Boundary terms in a cluster bound for the t–J model on the Union Jack lattice at n = 3/8

Spin-½ electrons move on an infinite two-dimensional lattice with sites A and B in each cell, and the operators c are projected so that no site is doubly occupied. Each cell's bonds, with the far end's cell offset in brackets, are of two types:
  α (half-diagonals): A–B, B–A(1,0), B–A(0,1), B–A(1,1), with t = −1, J = 0.4
  β (sides): A–A(1,0), A–A(0,1), with t = −0.5, J = 0.1
Coordination numbers are 8 for A, and 4 for B.

  H = Σ_bonds [−t T_ij + J(S_i·S_j − (1/4) n_i n_j)],

with T_ij = Σ_σ (c†_iσ c_jσ + h.c.), n_i = n_i↑ + n_i↓ and S_i the spin at i. There are n = 3/8 electrons per site, or 3/4 per cell, and e is the ground-state energy per site.

Take the cluster B00 A01 B01 A10 B10 A11, with sites numbered 1 to 6 in that order. Sites are named by position, so B10 is site B of cell (1,0). Which equalities between the means of equivalent operators raise its lower bound on e most, starting from equal weights?

Bounds are rounded outwards (lower ones down, upper ones up). Gaps and percentages come from the printed numbers.

Averaging a ground state over the lattice's symmetries keeps its energy and gives equivalent terms equal means. So if a cluster operator h has the same total coefficient, for each type of term, as one cell of H − μ Σ n_i, then 2e − 0.75μ = ⟨h⟩, which is at least the lowest level λ of h over all sectors of particle number and Sᶻ. Each bound has its own best μ, and a cluster's means refer to a mixture of the lowest states of h with the right density. The cluster has the bonds α 12 14 16 23 36 45 56, β 26 46. Equal weights give
  h = (4/7)(T_12 + T_14 + T_16 + T_23 + T_36 + T_45 + T_56) + 0.5(T_26 + T_46) + (8/35)(S_1·S_2 + S_1·S_4 + S_1·S_6 + S_2·S_3 + S_3·S_6 + S_4·S_5 + S_5·S_6) − (2/35)(n_1 n_2 + n_1 n_4 + n_1 n_6 + n_2 n_3 + n_3 n_6 + n_4 n_5 + n_5 n_6) + 0.1(S_2·S_6 + S_4·S_6) − 0.025(n_2 n_6 + n_4 n_6) − μ[(1/3)(n_1 + n_2 + n_3 + n_4 + n_5 + n_6)],
and e ≥ −1.0200 at μ ≈ −1.52. The largest sector has 90 states. Some of the means that should agree are (uncertified)
  T_12 −0.564, T_16 −0.397, T_23 −0.440, T_36 −0.634;
  S_1·S_2 −0.002, S_1·S_6 −0.071, S_2·S_3 −0.008, S_3·S_6 −0.010;
  n_1 n_2 0.046, n_1 n_6 0.168, n_2 n_3 0.061, n_3 n_6 0.081;
  n_2 0.318, n_6 0.516;
  n_1 0.404, n_3 0.347.

Upper bounds come from trial states. Uncorrelated sites, filled at random, have energy −81/2560. A Fermi sea with one fixed spin direction on each site (a net spin of 0.19 per site) gives e ≤ −0.7690. Separate strips holding 5/6 of the bonds, in matrix-product states of bond dimension 50, give e ≤ −0.7428. A gap is the distance from a lower bound to −0.7690, relative to the energy −81/2560 + 0.7690 ≈ 0.7374 gained over the uncorrelated sites.

If operators F and G are equivalent in the lattice, a multiple of F − G may be added to h, and the best one forces ⟨F⟩ = ⟨G⟩. Below, operators are averaged over the permutations generated by (2 4)(3 5). We write S_ij = ½ c†_i σ c_j + h.c. (σ being the Pauli matrices). For the five types of operator whose means disagree most, among simple ones on up to three orbitals, imposing just the most violated relation gives
  T_16 − T_36, with mean 0.237: e ≥ −1.0118;
  n_6 − n_2, with mean 0.198: e ≥ −1.0093;
  n_2 T_16 − n_6 T_12, with mean 0.174: e ≥ −1.0050;
  n_1 T_23 − n_1 T_36, with mean 0.140: e ≥ −1.0097;
  n_1 n_6 − n_1 n_2, with mean 0.122: e ≥ −1.0059.
Each step below makes such trials and keeps the best, reoptimizing all coefficients. An arrow is a translation, and ~ another symmetry.
step | F | G | their sites | ⟨F⟩, ⟨G⟩ before | both after | lower bound | its rise as a share of the starting gap
1 | n_2 T_16 | n_6 T_12 | A01 B00 A11 ~ A11 B00 A01 | −0.126, −0.300 | −0.201 | −1.0050 | 6.0%
2 | n_3 T_12 | n_1 T_23 | B01 B00 A01 ~ B00 A01 B01 | −0.099, −0.150 | −0.134 | −1.0009 | 1.6%
3 | T_16 | T_36 | B00 A11 ~ B01 A11 | −0.477, −0.561 | −0.552 | −0.9958 | 2.0%
4 | n_6 | n_2 | A11 → A01 | 0.427, 0.356 | 0.374 | −0.9921 | 1.5%
5 | n_3 T_16 | n_1 T_23 | B01 B00 A11 ~ B00 A01 B01 | −0.123, −0.158 | −0.144 | −0.9890 | 1.2%
6 | S_6·S_23 | S_2·S_36 | A11 A01 B01 ~ A01 B01 A11 | 0.072, 0.053 | 0.077 | −0.9875 | 0.6%
7 | T_16 | T_12 | B00 A11 ~ B00 A01 | −0.524, −0.541 | −0.533 | −0.9863 | 0.5%
8 | S_6·S_23 | S_2·S_16 | A11 A01 B01 ~ A01 B00 A11 | 0.079, 0.063 | 0.054 | −0.9844 | 0.8%
9 | n_2 T_16 | n_2 T_36 | A01 B00 A11 ~ A01 B01 A11 | −0.174, −0.194 | −0.181 | −0.9837 | 0.3%

Steps 1, 2, 5, 6, 8 and 9 bring in operators that h did not contain. Rounded to three decimals, the final certificate, at μ = −1.446, adds to h
  −0.803(n_2 T_16 − n_6 T_12) + 0.584(n_3 T_12 − n_1 T_23) + 0.23(T_16 − T_36) + 0.76(n_6 − n_2) + 0.409(n_3 T_16 − n_1 T_23) + 0.242(S_6·S_23 − S_2·S_36) + 0.432(T_16 − T_12) + 0.374(S_6·S_23 − S_2·S_16) + 0.139(n_2 T_16 − n_2 T_36).
With 0, 1, 2, … electrons the lowest levels are about 0.00, −0.64, −0.883, −0.883, −0.79, −0.42, 1.77. The proved minimum gives e ≥ [−0.8829 − 1.446 × 0.75]/2 = −0.9837.

Optimizing the weights of H's terms imposes 11 relations and gives −0.9849. Whole families add to that:
family | more relations | lower bound | share of that gap closed
+ n_k T_ij | 8 | −0.9790 | 2.7%
+ S_k·S_ij | 8 | −0.9830 | 0.9%
+ n_k S_i·S_j | 8 | −0.9843 | 0.3%
+ n_k n_i n_j | 2 | −0.9844 | 0.2%
+ the families on up to three orbitals together | 26 | −0.9777 | 3.3%
The single families' largest mismatches at the optimized weights are n_1 T_36 −0.131 against n_1 T_23 −0.146; S_1·S_36 0.088 against S_3·S_16 0.079; n_3 S_1·S_6 0.003 against n_1 S_3·S_6 0.001; n_1 n_3 n_6 0.013 against n_1 n_2 n_3 0.011.
The last row took 0.2 s from a warm start, and the nine chosen relations reach 86% of its gain over their starting point.

The gap 0.2087 of the best bound splits among the terms of H by the difference of their uncertified means:
term | coefficient per site | mean in the bound | in the best trial state | part of the gap
T_ij on α bonds | 2 | −0.5158 | −0.3568 | 0.318
S_i·S_j on α bonds | 0.8 | −0.0123 | 0.0266 | 0.031
n_i n_j on α bonds | −0.2 | 0.0802 | 0.1062 | −0.005
T_ij on β bonds | 0.5 | 0.1696 | −0.1111 | −0.140
S_i·S_j on β bonds | 0.1 | −0.0151 | 0.0446 | 0.006
n_i n_j on β bonds | −0.025 | 0.1371 | 0.1783 | −0.001

Result: −0.9777 ≤ e ≤ −0.7690, a gap of 28%. The lower bound comes from adding the families on up to three orbitals together, by a separate certificate that is not shown.